Carrying a lower bound's operators from one geometry to the next: 8 electrons in 6 orbitals of isodiazene with its N1–H4 bond stretched to 2.05 Å

Isodiazene (H₂N₂, SMILES [NH2+]=[N-], with its heavy atoms numbered from the left), with its N1–H4 bond stretched from 1.06 to 2.05 Å. It lies in the xy plane. Bond lengths in Å: N1–N2 1.19; N1–H3 1.06. We keep 8 electrons in 6 localized RHF/6-31G orbitals, and freeze the other 8. Filled in the mean field: 1 = σ(H3–N1–H4), 2 = sp(N2), 3 = πz(N1–N2), 4 = p(N2) − s(H4). Empty: 5 = πz*(N1–N2), 6 = σ*(N2–N1–H4).

Let a_p and b_p remove an up and a down electron from orbital p, and E_pq = a_p†a_q + b_p†b_q. Then H = Σ h_pq E_pq + ½ Σ (pq|rs) (E_pq E_rs − δ_qr E_ps) is defined by these rounded integrals, with h_pq = h_qp and (pq|rs) = (qp|rs) = (rs|pq). Any others are set to zero. That can drop small repulsion integrals. With that and the rounding, this H is only a model of the active space. Energies are in millihartree.
h11 = −3017, h22 = −3818, h33 = −3578, h44 = −3346, h55 = −3474, h66 = −2710, h12 = 15, h14 = 508, h16 = 463, h24 = 30, h26 = −15, h35 = 184, h46 = 501
(11|11) = 482, (11|22) = 258, (11|33) = 416, (11|44) = 319, (11|55) = 365, (11|66) = 400, (22|22) = 764, (22|33) = 420, (22|44) = 534, (22|55) = 572, (22|66) = 350, (33|33) = 552, (33|44) = 414, (33|55) = 533, (33|66) = 399, (44|44) = 509, (44|55) = 489, (44|66) = 390, (55|55) = 610, (55|66) = 398, (66|66) = 458
(13|13) = 15, (14|14) = 41, (15|15) = 8, (16|16) = 104, (23|23) = 31, (24|24) = 77, (25|25) = 84, (26|26) = 33, (34|34) = 13, (35|35) = 163, (36|36) = 12, (45|45) = 19, (46|46) = 132, (56|56) = 14
(11|14) = −33, (11|16) = −78, (11|35) = 97, (11|46) = 48, (22|14) = −57, (22|16) = −38, (22|24) = 8, (22|35) = −161, (22|46) = −191, (33|14) = −75, (33|16) = −109, (33|35) = 56, (33|46) = −44, (44|14) = −49, (44|16) = −28, (44|24) = −12, (44|26) = 8, (44|35) = −81, (44|46) = −121, (55|14) = −74, (55|16) = −86, (55|35) = −54, (55|46) = −114, (66|14) = −10, (66|16) = −16, (66|35) = 34, (66|46) = 27
(13|15) = 10, (13|34) = −7, (13|36) = −7, (13|56) = −7, (14|16) = 58, (14|35) = −6, (14|46) = 39, (15|36) = −6, (16|35) = −47, (16|46) = 27, (23|25) = −49, (24|26) = −49, (24|46) = 8, (25|45) = −6, (26|46) = −5, (34|45) = −12, (34|56) = 11, (35|46) = 90, (36|45) = 9, (45|56) = −9

E₀ is the lowest energy of this finite-basis H for 8 electrons with total spin 0. ⟨H⟩ is linear in the moments γ_pq = ⟨E_pq⟩ and Γ(pq|rs) = ⟨E_pq E_rs⟩ − δ_qr γ_ps, the spin-free one- and two-electron reduced density matrices (RDMs). As H is real, we can take the state to be real, with γ_pq = γ_qp and Γ(pq|rs) = Γ(rs|pq) = Γ(qp|sr). Minimizing ⟨H⟩ over all values of the moments that meet a chosen set of necessary conditions is a semidefinite program, and gives a lower bound (the variational 2-RDM method, or bootstrap).

Our operators are the excitations E_pq, the triplet excitations M_pq = √6 b_p†a_q, the singlet pairs S_pq = b_q a_p + b_p a_q, the triplet pairs T_pq = √6 a_q a_p, the hole pairs S† and T†, and c_p = √2 a_p and c†. The square roots only clear fractions. Averaging a state over all directions of its spin leaves γ and Γ unchanged, so we always do so, for trial states too. Then γ and Γ determine the averages of our operators' products. Normal ordering gives
⟨E_pq†E_rs⟩ = δ_pr γ_qs + Γ(qp|rs)
⟨M_pq†M_rs⟩ = 3δ_pr γ_qs − Γ(qp|rs) − 2Γ(qs|rp)
⟨S_pq†S_rs⟩ = Γ(pr|qs) + Γ(ps|qr)
⟨T_pq†T_rs⟩ = Γ(pr|qs) − Γ(ps|qr)
For holes, add 2δ_pq w_rs + 2δ_rs w_pq − δ_ps w_rq − δ_rq w_ps to each Γ(pq|rs), where w = δ − γ.

The N-representability conditions that we impose are:
- Sum rules, two for the number of electrons and one for the total spin: Σ γ_pp = 8, Σ_r Γ(pq|rr) = 7γ_pq and Σ_r Γ(pr|rq) = −2γ_pq.
- Box bounds: 0 ≤ γ_pp ≤ 2, 0 ≤ Γ(pp|qq) ≤ 4, and any other γ is within ±1 and Γ within ±2.
- ⟨A†A⟩ ≥ 0 for each single operator A above.
- The square O†O has ⟨O†O⟩ ≥ 0 for every real combination O of the operators in a chosen basis, so that their moment matrix ⟨A†B⟩ is positive semidefinite. It has a block for each type of operator, and the constant 1 counts as type E. Complete blocks give the P (S, T), Q (S†, T†) and G (E, M) conditions.

This H is small enough to diagonalize, so we do that first. To make a trial state, we take the main kets of the exact lowest state, and optimize and round their amplitudes. This trial state, which we don't normalize, gives an upper bound. In its kets, pq creates the singlet pair a_p†b_q† + a_q†b_p†, and pp creates a_p†b_p†.
ψ = 100|11 22 33 44⟩ − 26|11 22 33 66⟩ − 17|11 22 44 55⟩ + 13|14 22 33 66⟩ + 11|11 22 33 46⟩ − 11|22 33 44 66⟩ − 10|11 22 35 46⟩ − 8|11 22 35 44⟩ + 6|11 22 35 66⟩ + 6|11 22 55 66⟩ − 6|11 33 44 55⟩ − 4|11 22 36 45⟩ − 3|11 22 46 55⟩ + 3|16 22 35 44⟩ + 2|11 26 33 44⟩ − 2|14 22 35 66⟩ − 2|14 22 55 66⟩ − 2|16 22 33 44⟩ + 2|22 44 55 66⟩ + |11 24 33 66⟩ − |11 33 44 66⟩ + |11 33 55 66⟩
Its energy is U ≈ −16241.577, and its correlation energy, counted from its first ket, is 121. The orbitals hold 1.95, 1.99, 1.90, 1.80, 0.11 and 0.26 electrons, each rounded separately. By the gap we mean U minus the lower bound, and by a gain or loss a rise or fall of the lower bound. We also solve with complete blocks beforehand, and use that bound and E₀ to judge our progress and decide when to stop.

We start from 93 operators, and add 4 by a quick search that, after each solve, takes the candidate with the highest estimated gain per operator. That gives this basis:
Complete blocks: c, c†
Block E: all but E13, E15, E23, E24, E25, E26, E31, E32, E41, E42, E51, E52, E61 and E62
Block M: all but M13, M14, M15, M23, M25, M26, M31, M32, M41, M42, M51, M52, M61 and M62
Block S: all but S13, S14, S15, S16, S23, S24, S25 and S26
Block S†: all but S13†, S14†, S15†, S16†, S23†, S24†, S25† and S26†
Block T: T12, T34, T35, T36, T45, T46, T56
Block T†: T12†, T34†, T35†, T36†, T45†, T46†, T56†
The bound is then −16538.2.

At each step we look for single operators or small groups that would rule out the current minimizer, and shortlist them, mainly by cheap estimates that use ψ. We try each candidate by solving again, and keep the one that raises the bound most per operator. Those that we show or work through are picked afterwards: the winner, and a sample that favours large gains and violations. Choices are made before rounding, and ties or very near ties are broken arbitrarily. Gains, losses and computed bounds follow from the rounded gaps, so a very small gain or loss shows as zero. Moments, matrix entries, weights and other diagnostics are each rounded from unrounded values, so they can disagree in the last digits, or show as zero when small. Numbers are computed in floating point unless they are called proved. Proved bounds are rounded outwards, and the windows between them come from the printed numbers, as do percentages. By the minimizer we mean the optimal moments, taken near their analytic centre if they aren't unique.

In tables, O combines the new operators, and perhaps some already in the basis, so that its square has a negative average at the minimizer.

Steps 1 to 4, showing only what we keep:
step | gap | add | O | ⟨O†O⟩ | in ψ | gain
1 | 296.6 | E13 | E36 − 0.9 E13 | −3.4 | 0.06 | 110.5
2 | 186.1 | S24† | S24† − 0.7 S66† | −4.3 | 1.7 | 74.2
3 | 111.9 | T16† | T16† + T35† | −3.5 | 0.01 | 50.5
4 | 61.4 | E61 | E16 − 0.9 E35 + 0.4 E61 − 0.3 E53 | −0.29 | 0.15 | 23.5

The dual solution is a certificate: it writes ⟨H⟩ as the bound plus nonnegative terms, such as weighted squares. A term's slack is its value in ψ, so the slacks add up to the gap and show where the bound, or ψ, falls short. In a tight certificate, an operator's square can therefore have a large weight only if the operator nearly annihilates ψ. A certificate's split into squares isn't unique, so squares that we quote in different places can come from different splits.

Step 5. The gap is 37.9. We try 24 candidates, and show 8.
Slack in each block or other part of the certificate, leaving out any that rounds to zero: box bounds 12.1, single operators 0.2, E 14.0, M 5.8, S 0.1, S† 3.8, T† 0.8, c† 1.1.
add | O | ⟨O†O⟩ | in ψ | gain
E24 | E24 + 0.9 E55 | −3.4 | 0.15 | 14.5
E31 | E31 − 0.8 E45 − 0.7 E65 | −0.26 | 0.16 | 1.7
E42 | E42 + E55 | −3.5 | 0.37 | 13.7
M32 | M32 + M34 | −6.0 | 0.52 | 9.9
S16 | S35 − 0.8 S16 | −0.36 | 0.22 | 1.7
S23† | S23† − S34† | −2.1 | 0.05 | 10.4
T25 | T25 + T45 | −5.2 | 0.56 | 2.8
T23† | T23† + T34† | −6.3 | 0.06 | 10.4
We keep E24, which moves an electron from p(N2) − s(H4) to sp(N2). Since E24 puts an electron into the nearly full sp(N2), it nearly annihilates ψ, and its square averages to only 0.0070 there. The new certificate has E24 in the square of E24 − 0.66 E11 − 0.48 E44 + 3.31 + …, with weight 21, and its cross terms with E24 supply −20 of the coefficient −24 of Γ(24|44) in ⟨H⟩.

If a square averages to −v at the minimizer, forcing it up to zero should raise the bound by about kv²/2, where k is its stiffness. A new operator often gains more than that, since it allows other squares too. One extra solve gives the stiffness of every square: 1/k = gᵀ(∇²Φ)⁻¹g, where g is the gradient of that average with respect to the independent moments, and Φ = −μ Σ log det is the interior-point solver's barrier, summed over the blocks and scalar inequalities, at the central path's point with μ = gap/200. These estimates can be a poor guide, so we leave them out at steps where box bounds account for much of the gap.

Step 6. The gap is 23.37. We try 24 candidates, and show 8.
Terms with most slack, taking at most one from each block: the square of E16 − 0.81 E35 − 0.76 E33 + 3.42 + … with weight 150 has 5; the square of M16 − 0.55 M44 − 0.53 M66 − 0.5 M46 + … with weight 29 has 2.1.
add | lowest eigenvector of the enlarged matrix | eigenvalue −v | eigenvector's square in ψ | k | kv²/2 | gain
E15 | 0.7 E15 − 0.6 E36 − 0.3 E45 + 0.2 E13 + … | −0.19 | 0.031 | 16 | 0.29 | 2.72
E26 | 0.8 E26 − 0.4 E55 − 0.3 E14 − 0.3 E46 + … | −0.17 | 0.040 | 0.20 | <0.01 | 0.89
E41 | 0.7 E35 − 0.5 E41 + 0.2 E11 − 0.2 E46 + … | −0.15 | 0.045 | 94 | 1.1 | 2.07
M13 | 0.8 M13 + 0.4 M56 − 0.4 M43 − 0.3 M34 + … | −0.14 | 0.16 | 5.0 | 0.05 | 0.24
M15 | 0.7 M15 + 0.5 M36 + 0.3 M43 + 0.3 M34 + … | −0.60 | 0.082 | 0.11 | 0.02 | 1.79
M26 | 0.7 M26 − 0.5 M22 + 0.4 M66 − 0.2 M46 + … | −0.32 | 0.014 | 0.0077 | <0.01 | 0.42
M61 | 0.5 M35 + 0.5 M21 − 0.4 M16 + 0.2 M61 + … | −0.16 | 0.063 | 90 | 1.2 | 1.67
S16† | 0.7 S16† − 0.7 S35† + 0.1 S44† − 0.1 S11† + … | −0.31 | 0.020 | 2.1 | 0.10 | 2.90
We keep S16†, which puts a singlet pair into σ(H3–N1–H4) and σ*(N2–N1–H4). Since S16† puts an electron into the nearly full σ(H3–N1–H4), it nearly annihilates ψ, and its square averages to only 0.0071 there. The new certificate has S16† in the square of S11† − 0.85 S16† + 0.48 S46† − 0.37 S44† + …, with weight 19, and its cross terms with S16† supply −65 of the coefficient −156 of Γ(11|16) in ⟨H⟩.

With 6 operators added, the gap is 20.47. We stop here, and accept this gap against the 7.72 that complete blocks would leave. We try removing each operator in turn, and drop 50 that add little. We keep these, with a gap of 22.03:
Block E: all but E15, E22, E23, E25, E26, E31, E32, E41, E42, E45, E51, E52, E54 and E62
Block M: M11, M12, M16, M21, M24, M33, M35, M44, M46, M53, M55, M64, M66
Block S: S33, S44, S46, S55, S66
Block S†: S11†, S16†, S22†, S24†, S33†, S35†, S44†, S46†, S55†, S66†
Block T†: T16†, T46†

The sum-of-squares certificate for the conditions that we chose, rounded to rational numbers and verified in exact arithmetic, proves E₀ ≥ −16263.61. These are some of its main squares:
weight | operator | slack
245 | E35 + 0.71 E11 + 0.67 E33 − 3.07 + … | 4.0
197 | E16 + 0.43 E14 − 0.15 E33 + 0.35 + … | 2.9
123 | M55 + 0.93 M66 + 0.91 M33 + 0.84 M11 + … | 1.0
118 | E46 + 0.95 E66 + 0.92 E11 − 3.57 + … | 2.1
The sum M33 + M55 is √6 times the spin-lowering operator of πz(N1–N2) and πz*(N1–N2) together, whose spins largely cancel: its square averages to 0.031 in ψ, against 0.14 for M55 alone.

With the trial state, we have proved −16263.61 ≤ E₀ ≤ −16241.57, a window of 22.04, or 18% of ψ's correlation energy. Our earlier diagonalization gave E₀ ≈ −16243.10, so the lower bound is off by 20.51 and the upper by 1.53.

The next geometry: 8 electrons in 6 orbitals of isodiazene with its N1–H4 bond stretched to 1.70 Å. The orbitals are now 1 = σ(N1–H4), 2 = sp(N2), 3 = πz(N1–N2), 4 = p(N2), 5 = πz*(N1–N2), 6 = σ*(N2–N1–H4). We number each geometry's orbitals to match the last as well as we can, by their names, integrals and mean-field density, and carry each operator over by those numbers. H now has these integrals:
h11 = −2985, h22 = −3829, h33 = −3575, h44 = −3505, h55 = −3504, h66 = −2717, h12 = 58, h14 = −409, h16 = −513, h24 = −20, h26 = −52, h35 = 189, h46 = 348
(11|11) = 497, (11|22) = 255, (11|33) = 419, (11|44) = 319, (11|55) = 354, (11|66) = 475, (22|22) = 754, (22|33) = 407, (22|44) = 576, (22|55) = 583, (22|66) = 319, (33|33) = 559, (33|44) = 426, (33|55) = 522, (33|66) = 411, (44|44) = 568, (44|55) = 527, (44|66) = 369, (55|55) = 619, (55|66) = 386, (66|66) = 504
(13|13) = 16, (14|14) = 30, (15|15) = 8, (16|16) = 145, (23|23) = 28, (24|24) = 89, (25|25) = 88, (26|26) = 25, (34|34) = 12, (35|35) = 153, (36|36) = 13, (45|45) = 22, (46|46) = 95, (56|56) = 13
(11|14) = 17, (11|16) = 52, (11|26) = −13, (11|35) = 94, (11|46) = 70, (22|14) = 40, (22|16) = 49, (22|24) = 10, (22|26) = 31, (22|35) = −154, (22|46) = −158, (33|12) = −8, (33|14) = 63, (33|16) = 128, (33|35) = 65, (33|46) = −18, (44|14) = 44, (44|16) = 49, (44|26) = 14, (44|35) = −92, (44|46) = −119, (55|12) = −9, (55|14) = 58, (55|16) = 98, (55|26) = 16, (55|35) = −63, (55|46) = −93, (66|16) = 17, (66|26) = −10, (66|35) = 57, (66|46) = 53
(12|16) = −9, (13|15) = 11, (13|36) = 12, (13|56) = 10, (14|16) = 60, (14|35) = 9, (14|46) = −20, (15|36) = 9, (16|35) = 49, (16|46) = −23, (23|25) = −48, (24|26) = −43, (26|35) = −11, (26|46) = −14, (34|45) = −13, (34|56) = 10, (35|46) = 79, (36|45) = 8, (45|56) = −8

As before, we first diagonalize H, solve with complete blocks, and make a trial state:
ψ = 200|11 22 33 44⟩ − 36|22 33 44 66⟩ − 33|11 22 33 66⟩ − 30|11 22 44 55⟩ − 25|14 22 33 66⟩ + 22|11 22 33 46⟩ − 20|11 22 35 46⟩ − 15|11 22 35 44⟩ − 13|11 33 44 55⟩ + 10|11 22 35 66⟩ + 7|11 22 55 66⟩ + 6|14 22 35 66⟩ − 5|11 22 33 55⟩ − 5|11 22 36 45⟩ − 5|11 22 46 55⟩ − 5|16 22 35 44⟩ + 5|22 44 55 66⟩ − 3|11 24 33 66⟩ + 3|14 22 55 66⟩ + 3|33 44 55 66⟩ − 2|11 33 44 66⟩ + 2|12 33 44 66⟩ + 2|13 22 44 56⟩ + |11 24 35 66⟩
Its energy is U ≈ −16262.300, and its correlation energy, counted from its first ket, is 110. The orbitals hold 1.91, 1.99, 1.91, 1.87, 0.10 and 0.22 electrons.

With the same 53 operators, the bound is −16611 and the gap is 349. This is what removing some of them would lose, for the last H and for this one:
operator | loss before | loss now
E13 | 58.8 | 3
E21 | 1.01 | 1
E56 | 4.22 | 3
E63 | 1.41 | 0
M24 | 32.7 | 55
M33 | 30.6 | 34
M46 | 31.7 | 31
M53 | 30.6 | 39
S55 | 1.42 | 1

Step 1. The gap is 349. We try 30 candidates, and show 7.
Terms with most slack: 48(2 − Γ(26|66)) has 95; 34(2 + Γ(22|26)) has 69; 28(2 − Γ(26|33)) has 55.
The off-diagonal moments that lower the minimizer's energy most, relative to ψ, are Γ(22|26) = −2 (0.00 in ψ; coefficient 62 in ⟨H⟩, counting every term with this moment), Γ(26|55) = −2 (0.00 in ψ; coefficient 32 in ⟨H⟩) and Γ(26|53) = 2 (0.00 in ψ; coefficient −22 in ⟨H⟩).
add | O | ⟨O†O⟩ | in ψ | gain
E26 | E26 + 0.7 E55 − 0.7 E66 | −5.5 | 0.21 | 318
E62 | E55 + E62 − 0.9 E66 | −5.7 | 2.1 | 292
M26 | M26 + M66 | −12 | 0.1 | 167
M41 | M33 + 0.8 M41 − 0.6 M35 | −0.33 | 0.27 | 1
S25, S56 | S25 + S56 | −3.6 | 0.13 | 0
S26 | S26 − S66 | −7.3 | 0.55 | 94
S26† | S22† + S26† | −8.2 | 0.02 | 164
We keep E26, which moves an electron from σ*(N2–N1–H4) to sp(N2). The new certificate has E26 in the square of E26 − 0.6 E11 − 0.53 E66 + 2.34 + …, with weight 77.

Step 2. The gap is 31.0. We try 30 candidates, and show 8.
(a) The minimizer has Γ(15|36) = −0.40 (0.03 in ψ; coefficient 18 in ⟨H⟩). For A = M35, B = M16, C = M53 and D = M61,
⟨A†A⟩ = 3γ55 − 2Γ(33|55) − Γ(35|53) = 0.19
⟨A†B⟩ = −2Γ(13|56) − Γ(16|53) = 0.12, ⟨B†B⟩ = 3γ66 − 2Γ(11|66) − Γ(16|61) = 0.35
⟨A†C⟩ = −3Γ(35|35) = 0.94, ⟨B†C⟩ = −2Γ(15|36) − Γ(16|35) = 0.91, ⟨C†C⟩ = 3γ33 − 2Γ(33|55) − Γ(35|53) = 5.43
⟨A†D⟩ = −2Γ(15|36) − Γ(16|35) = 0.91, ⟨B†D⟩ = −3Γ(16|16) = 1.18, ⟨C†D⟩ = −2Γ(13|56) − Γ(16|53) = 0.12, ⟨D†D⟩ = 3γ11 − 2Γ(11|66) − Γ(16|61) = 5.20
So O = A + 0.9B − 0.3C − 0.3D has ⟨O†O⟩ = −0.57, against 0.26 in ψ.
Adding M61 would give the enlarged matrix the lowest eigenvalue −0.37, whose eigenvector's square has stiffness 9.0, which suggests a gain of 0.6. It gains 4.1.
(b) The minimizer has Γ(13|34) = 0.09 (−0.07 in ψ; coefficient 0 in ⟨H⟩) and Γ(14|35) = −0.16 (0.00 in ψ; coefficient 18 in ⟨H⟩). For A = M33, B = M41 and C = M35,
⟨A†A⟩ = 3γ33 − 3Γ(33|33) = 0.11
⟨A†B⟩ = −2Γ(13|34) − Γ(14|33) = −0.23, ⟨B†B⟩ = 3γ11 − 2Γ(11|44) − Γ(14|41) = 0.29
⟨A†C⟩ = 3γ35 − 3Γ(33|35) = 0.10, ⟨B†C⟩ = −Γ(14|35) − 2Γ(15|34) = 0.16, ⟨C†C⟩ = 3γ55 − 2Γ(33|55) − Γ(35|53) = 0.19
So O = A + 0.8B − 0.7C has ⟨O†O⟩ = −0.30, against 0.27 in ψ.
Adding M41 would give eigenvalue −0.25 and stiffness 0.078, so we expect less than 0.1. It gains 0.7.
Gains from other candidates: E31 → 0.6; E51 → 1.0; E62 → 3.3; M14 → 0.6; S13† and S56† → 2.9; T35† → 0.3.
We keep M61, which moves an electron from σ(N1–H4) to σ*(N2–N1–H4) and flips its spin. To see why M16 and M61 go together, note that M16|22 33 44 66⟩ = −M61|11 22 33 44⟩. These kets have amplitudes −36 and 200 in ψ, so they cancel in M16 − 0.18 M61. Its square averages to 0.10 in ψ, against 0.25 for M16 alone. The new certificate has M61 in the square of M16 + 0.54 M35 − 0.4 M33 − 0.21 M61 + …, with weight 20, and its cross terms with M61 supply 25 of the coefficient 145 of Γ(16|16) in ⟨H⟩.

Step 3. The gap is 26.90. We try 30 candidates, and show 7.
Slack by part: single operators 1.1, E 16.0, M 5.4, S 0.3, S† 3.8, T† 0.3.
Terms with most slack: the square of E11 + 0.91 E33 + 0.82 E66 − 4.55 + … with weight 118 has 8; the square of S22† + 0.42 S11† + 0.35 S44† − 0.27 S24† + … with weight 77 has 2.6; the square of M11 + 0.95 M55 + 0.85 M33 − 0.82 M35 + … with weight 50 has 2.1.
Off the diagonal, the energy is lowered most by Γ(22|35) = −0.27 (−0.31 in ψ; coefficient −308 in ⟨H⟩), γ26 = 0.10 (0.00 in ψ; coefficient −104 in ⟨H⟩), γ14 = 0.080 (0.069 in ψ; coefficient −818 in ⟨H⟩) and Γ(14|33) = 0.07 (0.14 in ψ; coefficient 126 in ⟨H⟩).
add | eigenvector | −v | in ψ | k | kv²/2 | gain
E62 | 0.8 E35 + 0.3 E66 − 0.2 E14 − 0.1 E62 + … | −0.019 | 0.036 | 2800 | 0.51 | 3.38
M41 | 0.6 M41 − 0.5 M35 + 0.3 M33 − 0.3 M55 + … | −0.26 | 0.084 | 0.046 | <0.01 | 0.70
S11 | 0.7 S55 + 0.5 S66 − 0.4 S46 + 0.1 S11 + … | −0.045 | 0.088 | 59 | 0.06 | 0.14
S13†, S45† | 0.8 S13† + 0.6 S45† | −0.14 | 0.047 | 0.070 | <0.01 | 0.00
S13†, S56† | S13† + 0.1 S56† | −0.033 | 0.016 | 970 | 0.53 | 0.63
S26† | 0.7 S26† + 0.4 S22† − 0.4 S24† + 0.3 S16† + … | −0.039 | 0.019 | 0.20 | <0.01 | 1.07
T35† | 0.7 T35† + 0.7 T16† + 0.2 T46† | −0.30 | 0.002 | 9.3 | 0.42 | 0.34
We keep E62, which moves an electron from sp(N2) to σ*(N2–N1–H4).

Step 4. The gap is 23.52. We try 30 candidates, and show 11.
(a) The minimizer has γ66 = 0.26 (0.22 in ψ) and Γ(11|22) = 3.75 (3.81 in ψ). For A = T12† and B = T46†,
⟨A†A⟩ = 6 − 3γ11 − 3γ22 + Γ(11|22) − Γ(12|21) = 0.00
⟨A†B⟩ = Γ(14|26) − Γ(16|24) = 0.044, ⟨B†B⟩ = 6 − 3γ44 − 3γ66 + Γ(44|66) − Γ(46|64) = 0.00
So O = A − B has ⟨O†O⟩ = −0.088, against 0.0074 in ψ.
Adding T12† would give eigenvalue −0.042 and stiffness 22, so we expect 0.02. It gains 0.02.
(b) The minimizer has Γ(13|65) = −0.14 (0.00 in ψ; coefficient 20 in ⟨H⟩) and Γ(15|63) = 0.14 (0.00 in ψ; coefficient 18 in ⟨H⟩). For A = T16† and B = T35†,
⟨A†A⟩ = 6 − 3γ11 − 3γ66 + Γ(11|66) − Γ(16|61) = 0.00
⟨A†B⟩ = Γ(13|65) − Γ(15|63) = −0.28, ⟨B†B⟩ = 6 − 3γ33 − 3γ55 + Γ(33|55) − Γ(35|53) = 0
So O = A + B has ⟨O†O⟩ = −0.56, against 0.004 in ψ.
Adding T35† would give eigenvalue −0.28 and stiffness 10, so we expect 0.39. It gains 0.30.
(c) The minimizer has Γ(14|35) = −0.17 (0.00 in ψ; coefficient 18 in ⟨H⟩). For A = E35, B = E41, C = E55 and D = E64,
⟨A†A⟩ = γ55 + Γ(35|53) = 0.16
⟨A†B⟩ = Γ(14|35) = −0.169, ⟨B†B⟩ = γ11 + Γ(14|41) = 0.16
⟨A†C⟩ = Γ(35|55) = 0.03, ⟨B†C⟩ = Γ(14|55) = 0.10, ⟨C†C⟩ = γ55 + Γ(55|55) = 0.26
⟨A†D⟩ = Γ(35|46) = −0.32, ⟨B†D⟩ = Γ(14|64) = 0.01, ⟨C†D⟩ = Γ(46|55) = 0.03, ⟨D†D⟩ = γ44 + Γ(46|64) = 1.80
So O = A + 0.9B − 0.4C + 0.2D has ⟨O†O⟩ = −0.13, against 0.23 in ψ.
Adding E41 would give eigenvalue −0.15 and stiffness 14, so we expect 0.16. It gains 2.35.
Gains from other candidates: E15 and E45 → 0.81; M41 → 0.70; M42 → 0.18; S11 → 0.15; S13† and S34† → 0.16; S15† and S45† → 0.14; T14† → 0.12; T26† → 0.16.
We keep E41, which moves an electron from σ(N1–H4) to p(N2).

With 4 operators added, the gap is 21.17. We stop here, and accept this gap against the 7.72 that complete blocks would leave. We try removing each operator in turn, and drop E24, E34, E63, M24, S33, S44, S55 and S66, which add little. The gap is then 22.64.

The sum-of-squares certificate for the conditions that we chose, rounded to rational numbers and verified in exact arithmetic, proves E₀ ≥ −16284.94. These are some of its main squares:
weight | operator | slack
255 | E11 + 0.96 E66 + 0.66 E33 − 4.04 + … | 4.8
177 | E16 + 0.32 E14 + 0.24 E33 − 0.47 + … | 1.9
137 | M55 + 0.9 M33 + 0.9 M66 + 0.88 M11 + … | 0.9
134 | E35 − 0.31 E46 + 0.25 E33 − 0.18 E44 + … | 1.6
The sum M33 + M55 is √6 times the spin-lowering operator of πz(N1–N2) and πz*(N1–N2) together, whose spins largely cancel: its square averages to 0.014 in ψ, against 0.14 for M55 alone.

With the trial state, we have proved −16284.94 ≤ E₀ ≤ −16262.30, a window of 22.64, or 21% of ψ's correlation energy. Our earlier diagonalization gave E₀ ≈ −16263.32, so the lower bound is off by 21.62 and the upper by 1.02.

The next geometry: 8 electrons in 6 orbitals of isodiazene with its N1–H4 bond stretched to 1.45 Å. The orbitals are now 1 = σ(N1–H4), 2 = sp(N2), 3 = πz(N1–N2), 4 = p(N2), 5 = πz*(N1–N2), 6 = σ*(N1–H4). H now has these integrals:
h11 = −3226, h22 = −3838, h33 = −3599, h44 = −3569, h55 = −3542, h66 = −2732, h12 = 56, h14 = −317, h16 = −513, h24 = −22, h26 = −39, h35 = 174, h46 = 246
(11|11) = 591, (11|22) = 259, (11|33) = 447, (11|44) = 317, (11|55) = 364, (11|66) = 548, (22|22) = 752, (22|33) = 398, (22|44) = 598, (22|55) = 591, (22|66) = 295, (33|33) = 564, (33|44) = 424, (33|55) = 514, (33|66) = 425, (44|44) = 605, (44|55) = 547, (44|66) = 344, (55|55) = 626, (55|66) = 375, (66|66) = 554
(13|13) = 25, (14|14) = 19, (15|15) = 12, (16|16) = 163, (23|23) = 25, (24|24) = 96, (25|25) = 91, (26|26) = 17, (34|34) = 11, (35|35) = 145, (36|36) = 15, (45|45) = 24, (46|46) = 64, (56|56) = 12
(11|14) = 10, (11|16) = 57, (11|26) = −17, (11|35) = 104, (11|46) = 71, (22|14) = 30, (22|16) = 48, (22|26) = 29, (22|35) = −148, (22|46) = −127, (33|12) = −9, (33|14) = 47, (33|16) = 131, (33|35) = 71, (44|14) = 35, (44|16) = 51, (44|26) = 15, (44|35) = −99, (44|46) = −105, (55|12) = −9, (55|14) = 42, (55|16) = 96, (55|26) = 15, (55|35) = −69, (55|46) = −77, (66|16) = 17, (66|26) = −12, (66|35) = 76, (66|46) = 63
(12|16) = −9, (13|15) = 17, (13|36) = 17, (13|56) = 13, (14|16) = 49, (14|46) = −13, (15|36) = 12, (15|56) = 9, (16|35) = 50, (16|46) = −19, (23|25) = −46, (24|26) = −36, (26|35) = −10, (26|46) = −11, (34|45) = −14, (34|56) = 8, (35|46) = 64, (36|56) = 9

As before, we first diagonalize H, solve with complete blocks, and make a trial state:
ψ = 200|11 22 33 44⟩ − 32|22 33 44 66⟩ − 27|11 22 44 55⟩ − 15|11 22 33 66⟩ − 15|11 22 35 46⟩ − 15|11 33 44 55⟩ − 13|14 22 33 66⟩ − 11|11 22 35 44⟩ + 9|11 22 33 46⟩ − 6|11 22 33 55⟩ + 6|11 22 35 66⟩ + 4|11 22 55 66⟩ + 4|13 22 44 56⟩ + 4|22 44 55 66⟩ − 3|11 22 46 55⟩ + 3|14 22 35 66⟩ − 3|16 22 35 44⟩ + 3|33 44 55 66⟩ − 2|11 24 33 66⟩ + 2|12 33 44 66⟩ + |11 26 35 44⟩
Its energy is U ≈ −16615.944, and its correlation energy, counted from its first ket, is 84. The orbitals hold 1.94, 1.99, 1.93, 1.95, 0.08 and 0.11 electrons.

With the same 49 operators, the bound is −16641.42 and the gap is 25.48. This is what removing some of them would lose, for the last H and for this one:
operator | loss before | loss now
E26 | 43.8 | 46.9
E33 | 880 | 788
E44 | 268.7 | 207.0
E55 | 346 | 238.0
E61 | 23.9 | 22.3
M33 | 177.6 | 153.4
M46 | 24.3 | 16.0
T16† | 7.4 | 4.15

Step 1. The gap is 25.48. We try 29 candidates, and show 9.
Terms with most slack: the square of E11 + 0.91 E66 + 0.82 E35 − 3.66 + … with weight 242 has 7; the square of S16† + 0.88 S22† + 0.66 S11† + 0.57 S44† + … with weight 33 has 3.6.
(a) The minimizer has Γ(36|54) = 0.17 (0.00 in ψ; coefficient 0 in ⟨H⟩) and Γ(34|56) = −0.15 (0.00 in ψ; coefficient 16 in ⟨H⟩). For A = T35† and B = T46†,
⟨A†A⟩ = 6 − 3γ33 − 3γ55 + Γ(33|55) − Γ(35|53) = 0
⟨A†B⟩ = Γ(34|56) − Γ(36|54) = −0.32, ⟨B†B⟩ = 6 − 3γ44 − 3γ66 + Γ(44|66) − Γ(46|64) = 0.02
So O = A + B has ⟨O†O⟩ = −0.62, against 0.007 in ψ.
Adding T35† would give eigenvalue −0.31 and stiffness 48, so we expect 2.3. It gains 1.90.
(b) The minimizer has Γ(34|56) = −0.148 (0.00 in ψ; coefficient 16 in ⟨H⟩), Γ(13|56) = −0.085 (−0.02 in ψ; coefficient 26 in ⟨H⟩), γ33 = 1.89, γ44 = 1.89, γ55 = 0.161, Γ(13|31) = −1.84, Γ(13|43) = 0, Γ(34|43) = −1.74 and Γ(56|65) = −0.010. For O = E65 + 0.9 E13 + 0.8 E34,
⟨O†O⟩ = [γ55 + Γ(56|65)] + 0.81[γ33 + Γ(13|31)] + 0.64[γ44 + Γ(34|43)] + 1.8Γ(13|56) + 1.6Γ(34|56) + 1.44Γ(13|43) = 0.151 + 0.041 + 0.096 − 0.153 − 0.237 + 0.000 = −0.102, against 0.11 in ψ.
Adding E34 would give eigenvalue −0.051 and stiffness 0.27, so we expect less than 0.01. It gains 0.28.
(c) The minimizer has Γ(36|54) = 0.17 (0.00 in ψ; coefficient 0 in ⟨H⟩), γ66 = 0.17, Γ(36|63) = −0.16 and Γ(45|54) = −0.15. For O = E36 − E45,
⟨O†O⟩ = [γ66 + Γ(36|63)] + [γ55 + Γ(45|54)] − 2Γ(36|54) = 0.01 + 0.01 − 0.34 = −0.32, against 0.038 in ψ.
Adding E45 would give eigenvalue −0.22 and stiffness 48, so we expect 1.2. It gains 2.49.
Gains from other candidates: E63 → 0.36; M14 → 0.74; M24 → 1.52; M42 → 2.06; S55 → 0.43; S13† and S56† → 0.61.
We keep E45, which moves an electron from πz*(N1–N2) to p(N2). The new certificate has E45 in the square of E45 − 0.92 E36 + 0.64 E56 + 0.38 E43 + …, with weight 6.2.

Step 2. The gap is 22.99. We try 30 candidates, and show 8.
Off the diagonal, the energy is lowered most by Γ(22|46) = 0.26 (0.17 in ψ; coefficient −254 in ⟨H⟩), Γ(44|46) = 0.14 (0.10 in ψ; coefficient −210 in ⟨H⟩), Γ(25|52) = −0.15 (−0.07 in ψ; coefficient 91 in ⟨H⟩) and γ14 = 0.033 (0.023 in ψ; coefficient −634 in ⟨H⟩).
add | eigenvector | −v | in ψ | k | kv²/2 | gain
E63 | 0.6 E36 + 0.5 E65 − 0.4 E45 + 0.1 E63 + … | −0.031 | 0.033 | 650 | 0.31 | 0.40
M24 | 0.7 M24 + 0.4 M44 − 0.4 M55 − 0.3 M33 + … | −0.36 | 0.026 | 0.10 | 0.01 | 1.25
M26 | 0.7 M26 + 0.7 M46 + 0.2 M33 + 0.2 M55 + … | −0.20 | 0.008 | 0.023 | <0.01 | 0.65
M42 | 0.6 M55 + 0.6 M33 − 0.5 M42 − 0.2 M11 + … | −0.16 | 0.043 | 0.11 | <0.01 | 1.72
S14† | 0.6 S14† + 0.5 S24† + 0.3 S16† − 0.3 S33† + … | −0.029 | 0.0044 | 0.089 | <0.01 | 0.23
T12† | 0.7 T12† − 0.7 T16† − 0.03 T46† | −0.027 | 0.0016 | 37 | 0.01 | 0.35
T35† | 0.8 T35† + 0.5 T46† − 0.4 T16† | −0.11 | 0.003 | 31 | 0.19 | 0.58
c2†, c4† | 0.8 c2† + 0.6 c4† | −0.049 | 0.019 | 450 | 0.54 | 0.82
We keep M42, which moves an electron from sp(N2) to p(N2) and flips its spin. The new certificate has M42 in the square of M44 + 0.91 M11 + 0.91 M33 − 0.17 M42 + …, with weight 40, and its cross terms with M42 supply −40 of the coefficient −44 of γ24 in ⟨H⟩.

Step 3. The gap is 21.27. We try 30 candidates, and show 11.
Slack by part: single operators 0.6, E 12.4, M 4.2, S† 3.9, T† 0.2.
(a) The minimizer has γ55 = 0.15 (0.08 in ψ) and Γ(34|56) = −0.08 (0.00 in ψ; coefficient 16 in ⟨H⟩). For A = T35† and B = T46†,
⟨A†A⟩ = 6 − 3γ33 − 3γ55 + Γ(33|55) − Γ(35|53) = 0
⟨A†B⟩ = Γ(34|56) − Γ(36|54) = −0.10, ⟨B†B⟩ = 6 − 3γ44 − 3γ66 + Γ(44|66) − Γ(46|64) = 0.00
So O = A + B has ⟨O†O⟩ = −0.20, against 0.007 in ψ.
Adding T35† would give eigenvalue −0.11 and stiffness 74, so we expect 0.45. It gains 0.61.
(b) The minimizer has Γ(24|64) = 0.075 (0.00 in ψ; coefficient 0 in ⟨H⟩), Γ(44|44) = 1.84 (1.92 in ψ), γ22 = 1.98, γ44 = 1.904, γ66 = 0.15, Γ(22|66) = 0.26 and Γ(26|62) = −0.12. For O = S26† − 0.8 S44†,
⟨O†O⟩ = [2 − γ22 − γ66 + Γ(22|66) + Γ(26|62)] + 0.64[4 − 4γ44 + 2Γ(44|44)] − 3.2Γ(24|64) = 0.010 + 0.041 − 0.240 = −0.189, against 0.032 in ψ.
Adding S26† would give eigenvalue −0.16 and stiffness 3.0, so we expect 0.04. It gains 1.16.
(c) The minimizer has Γ(36|63) = −0.13 (−0.09 in ψ; coefficient 15 in ⟨H⟩) and Γ(36|54) = 0.026 (−0.004 in ψ; coefficient 0 in ⟨H⟩). For A = E36, B = E45, C = E65 and D = E63,
⟨A†A⟩ = γ66 + Γ(36|63) = 0.019
⟨A†B⟩ = Γ(36|54) = 0.026, ⟨B†B⟩ = γ55 + Γ(45|54) = 0.044
⟨A†C⟩ = Γ(36|56) = −0.027, ⟨B†C⟩ = Γ(45|56) = −0.010, ⟨C†C⟩ = γ55 + Γ(56|65) = 0.11
⟨A†D⟩ = Γ(36|36) = −0.14, ⟨B†D⟩ = Γ(36|45) = 0.09, ⟨C†D⟩ = γ35 + Γ(36|65) = −0.15, ⟨D†D⟩ = γ33 + Γ(36|63) = 1.76
So O = A − 0.5B + 0.3C + 0.1D has ⟨O†O⟩ = −0.028, against 0.031 in ψ.
Adding E63 would give eigenvalue −0.031 and stiffness 730, so we expect 0.35. It gains 0.42.
Gains from other candidates: E34 → 0.26; M14 → 0.30; M24 → 0.35; M26 → 0.49; S12† → 0.05; T12† → 0.02; T13†, T34† and T56† → 1.71; T24† → 0.09.
We keep S26†, which puts a singlet pair into sp(N2) and σ*(N1–H4). The new certificate has S26† in the square of S24† − 0.4 S26† + 0.16 S11† − 0.14 S22† + …, with weight 105, and its cross terms with S26† supply −84 of the coefficient −254 of Γ(22|46) in ⟨H⟩.

With 3 operators added, the gap is 20.11. We stop here, and accept this gap against the 7.25 that complete blocks would leave. We try removing each operator in turn, and drop E43, M21 and S46, which add little. The gap is then 20.52.

The sum-of-squares certificate for the conditions that we chose, rounded to rational numbers and verified in exact arithmetic, proves E₀ ≥ −16636.47. These are some of its main squares:
weight | operator | slack
246 | E35 + 0.7 E11 + 0.63 E66 − 2.55 + … | 4.8
180 | E16 + 0.28 E14 − 0.26 E66 + 0.17 E33 + … | 1.4
128 | E66 + 0.94 E11 + 0.7 E46 − 2.98 + … | 2.6
123 | M33 + 0.99 M55 + 0.88 M66 + 0.86 M11 + … | 0.6
The sum M33 + M55 is √6 times the spin-lowering operator of πz(N1–N2) and πz*(N1–N2) together, whose spins largely cancel: its square averages to 0.0087 in ψ, against 0.10 for M33 alone.

With the trial state, we have proved −16636.47 ≤ E₀ ≤ −16615.94, a window of 20.53, or 24% of ψ's correlation energy. Our earlier diagonalization gave E₀ ≈ −16616.91, so the lower bound is off by 19.56 and the upper by 0.97.

Here is a summary, with the gap that each H has if we give it the final basis, or complete blocks:
N1–H4 in Å | gap at first | added | dropped | kept | gap then | with the final basis | with complete blocks
2.05 | 296.6 | 6 | 50 | 53 | 22.03 | 87.0 | 7.72
1.7 | 349 | 4 | 8 | 49 | 22.64 | 21.52 | 7.72
1.45 | 25.48 | 3 | 3 | 49 | 20.52 | 20.52 | 7.25